He⁺ in a slit ball with a Robin wall: Temple and Lehmann bounds

In atomic units, H = −½∇² − 2/r acts in the 3D continuum region r < 1, 0 < φ < 2π, with ∂ψ/∂r = −0.25ψ at r = 1 and ψ = 0 on the flat part of the boundary. The wave function is regular at r = 0. Enclose E, the lowest level with the angular factor (sin θ)^(1/2) sin(φ/2). Levels are counted within that sector.

Bounds, including intermediate ones, are rounded outwards (lower ones down, upper ones up). Gaps and percentages come from the printed numbers.

If E < ρ ≤ E₂, the second level, then (H − E)(H − ρ) ≥ 0. That gives Temple's E ≥ ⟨H⟩ − variance/(ρ − ⟨H⟩) whenever ⟨H⟩ < ρ. A polynomial with one node whose local energy Hψ/ψ is proved to exceed 9 shows that E₂ does too. Take ρ = 9.

The angular factor is an eigenfunction of the angular Laplacian with eigenvalue −3/4. Put r = x and write the radial function as r^(1/2) f(x). On 0 < x < 1,
  Hf = [−x f″ − 3f′ − 4f]/(2x).
The measure is x³ dx, and f needs f′(1) = −(3/4)f(1). The first three basis functions are
  f₁ = 7 − 3x,  Hf₁ = −(19/2)/x + 6
  f₂ = 11x − 7x²,  Hf₂ = −(33/2)/x + 6 + 14x
  f₃ = 15x² − 11x³,  Hf₃ = −60 + (105/2)x + 22x²
i, j | ⟨fᵢ, fⱼ⟩ | ⟨fᵢ, Hfⱼ⟩ | ⟨Hfᵢ, Hfⱼ⟩
1, 1 | 107/20 | −977/120 | 129/8
1, 2 | 71/15 | −53/8 | 757/40
2, 2 | 103/24 | −529/120 | 3587/120
1, 3 | 235/56 | −463/84 | 1481/80
2, 3 | 977/252 | −41/14 | 2747/80
3, 3 | 427/120 | −1049/1008 | 399/8

Alone, f₁ has ⟨H⟩ = −977/642 ≈ −1.5218 and variance 0.6981. Subtracting 0.6981/10.52 ≈ 0.0664 gives E ≥ −1.5882.
The 2×2 secular equation 8006ε² − 60347ε − 115192 = 0 has roots −1.5783 and 9.1161 (rounded up), so E ≤ −1.5783. Lehmann's vector, which maximizes the Temple bound, is near
  f = 5f₁ − 2f₂ = 35 − 37x + 14x²,
  Hf = −(29/2)/x + 18 − 28x,
with ⟨H⟩ = −3547/2250 ≈ −1.576444 and variance 0.078230. Subtracting 0.078230/10.576 ≈ 0.007397 gives E ≥ −1.58385.
The 3×3 secular equation 7122ε³ − 278554ε² + 1591851ε + 3238080 = 0 has roots −1.5797, 9.1140 and 31.578 (rounded up), so E ≤ −1.5797. Lehmann's vector is near
  f = 9f₁ − 5f₂ + f₃ = 63 − 82x + 50x² − 11x³,
  Hf = −3/x − 36 − (35/2)x + 22x²,
with ⟨H⟩ ≈ −1.57714 and variance 0.02862. Subtracting 0.02862/10.58 ≈ 0.00271 gives E ≥ −1.57985.

More polynomials close the gap, which is given relative to Δ = E₂ − E ≈ 10.6:
functions | Ritz upper | Temple with Ritz's vector | Lehmann lower | gap/Δ | seconds
1 | −1.521 | −1.589 | −1.589 | 0.0064 | 0.002
2 | −1.5783 | −1.5841 | −1.5839 | 5.3e-4 | 0.002
3 | −1.579794 | −1.580007 | −1.579842 | 4.5e-6 | 0.003
4 | −1.5798197 | −1.5798233 | −1.5798227 | 2.8e-7 | 0.004
6 | −1.57982001050 | −1.57982001077 | −1.57982001070 | 1.9e-11 | 0.007

At ρ = 9, raising the lower bound from −1.579842 to −1.57982001070 closes 46% of the 3-function gap.

The sector's lowest level of H + g/r is concave in g, with slope ⟨1/r⟩. Local-energy bounds put it above −1.42869 at g = 0.1, above −1.73175 at g = −0.1 and below −1.57982 at g = 0. The two chords give 1.5113 ≤ ⟨1/r⟩ ≤ 1.5193.